Bose–Hubbard model on the hexagonal close-packed lattice at filling 1/2

Each site of the infinite hexagonal close-packed lattice holds any number of bosons, n = b†b. A site has 6 in-plane bonds and 6 interlayer bonds.
H = −Σ_in-plane K_ij − Σ_interlayer K_ij + Σ u_i, with K_ij = b_i†b_j + h.c. and u = 5n(n − 1).
Bound e, the lowest energy per site at mean density ⟨n⟩ = 1/2.

Bounds are rounded outwards (lower ones down, upper ones up). Gaps come from the printed numbers.

Anderson's bound writes H as a sum of overlapping cluster Hamiltonians h, each at least its lowest level. A chemical potential handles the density: replacing u by v = u + 8n shifts e by 4. Each h conserves N = Σ n, so small N can be diagonalized (levels at or near the minimum are rounded down, to certified floors). For the tail of large N, h is bounded by a sum of one-site floors, since ±K_ij ≤ n_i + n_j.
An in-plane bond has h = −K₁₂ + (1/12)(v₁ + v₂). On |1, 1⟩, |2, 0⟩ (symmetrized) it is [4/3, −2; −2, 13/6]. For N = 0…2 the lowest levels are 0, −0.3334, −0.293. For whole n the floor is (5/12)n² − 0.75n ≥ 0.6n − 31/30 on each end, so h ≥ 0.6N − 31/15, which is at least −0.2667 from N = 3 on.
An interlayer bond has the same h as an in-plane bond.
So e ≥ −4 + 3 × (−0.3334) + 3 × (−0.3334) ≥ −6.001.

For the star of bonds around a site, let h be 0.5u + 4.25n at the centre, plus the mean of 0.25u + 2.09n − 3K over its 6 in-plane neighbours, plus the mean of 0.25u + 2.09n − 3K over its 6 interlayer neighbours. For N = 0…9 the lowest levels are 0, −0.31, −0.548, −0.728, −0.857, −0.94, −0.9801, −0.9794, −0.94, −0.862, and none is below −0.747 from there to N = 22. For whole n the floor is 2.5n² − 4.25n ≥ 0.27n − 2.02 on the centre, (5/24)n² − 0.36n ≥ 0.27n − 32/75 on each of 6 tips and (5/24)n² − 0.36n ≥ 0.27n − 32/75 on each of 6 tips, so h ≥ 0.27N − 7.14, which is at least −0.93 from N = 23 on. The stars add up to H with u replaced by u + 8.43n, so e ≥ −4.215 − 0.9801 ≥ −5.196.

Trial states bound e from above. The best Gutzwiller product of one-site states that was found has probabilities P(0), P(1), … ≈ 0.566, 0.371, 0.059, 0.004, <0.001, … with |⟨b⟩| = 0.69. From its unrounded amplitudes, on-site energy 0.7003 and hopping −5.7752 give e ≤ −5.074. Products of clusters of 2 sites, holding 1/6 of the interlayer bonds, give −5.076. Those of 3 sites, holding 1/9 of the in-plane bonds and 2/9 of the interlayer bonds, give −5.077. Those of 4 sites, holding 1/4 of the in-plane bonds and 1/4 of the interlayer bonds, give −5.079.

In the table, a cluster's bonds first have equal weights within a class, each with its share of its ends. Then each u, n and bond gets its own weight. The chemical potential is optimized for every entry. Sectors up to the listed N are certified one by one, on symmetric states, which hold the lowest level by Perron–Frobenius. A 4-clique is four mutually bonded sites. An asterisk means that the tail's floor is reached, so a higher N could do better. Gaps from the reweighted bounds to −5.079 are relative to T = 5.77, the size of the hopping energy in the cluster product.
clusters | sites | N ≤ | states in the largest sector | e ≥ (equal) | e ≥ (reweighted) | gap | seconds
bonds | 2, 2 | 24 | 13 | −6.001 | −6.001 | 16% | 0.1
triangles | 3, 3, 3 | 5 | 12 | −5.541 | −5.538 | 8.0% | 0.2
4-cliques | 4 | 6 | 23 | −5.501 | −5.501 | 7.3% | 0.08
stars | 13 | 22 | 103823 | −5.195 | −5.195* | 2.0% | 37

For the stars, leaving the weights of n or of u unoptimized gives −5.195 or −5.195. With all weights free, also making equivalent sites agree on every P(n) up to n = 4 adds nothing visible. Thus −5.195 ≤ e ≤ −5.079.

With the hopping scaled by s, using reweighted 4-cliques:
s | e ≥ | Gutzwiller e ≤ | its largest |⟨b⟩|
1/4 | −1.203 | −0.977 | 0.63
1/2 | −2.590 | −2.256 | 0.67
3/4 | −4.034 | −3.644 | 0.69
5/4 | −6.979 | −6.527 | 0.70
3/2 | −8.463 | −7.992 | 0.70
2 | −11.443 | −10.944 | 0.70
As e is concave in s, the true hopping energy at s = 1 is at least (−11.443 + 5.079)/1 = −6.364 and at most (−5.079 + 1.203)/0.75 = −5.168.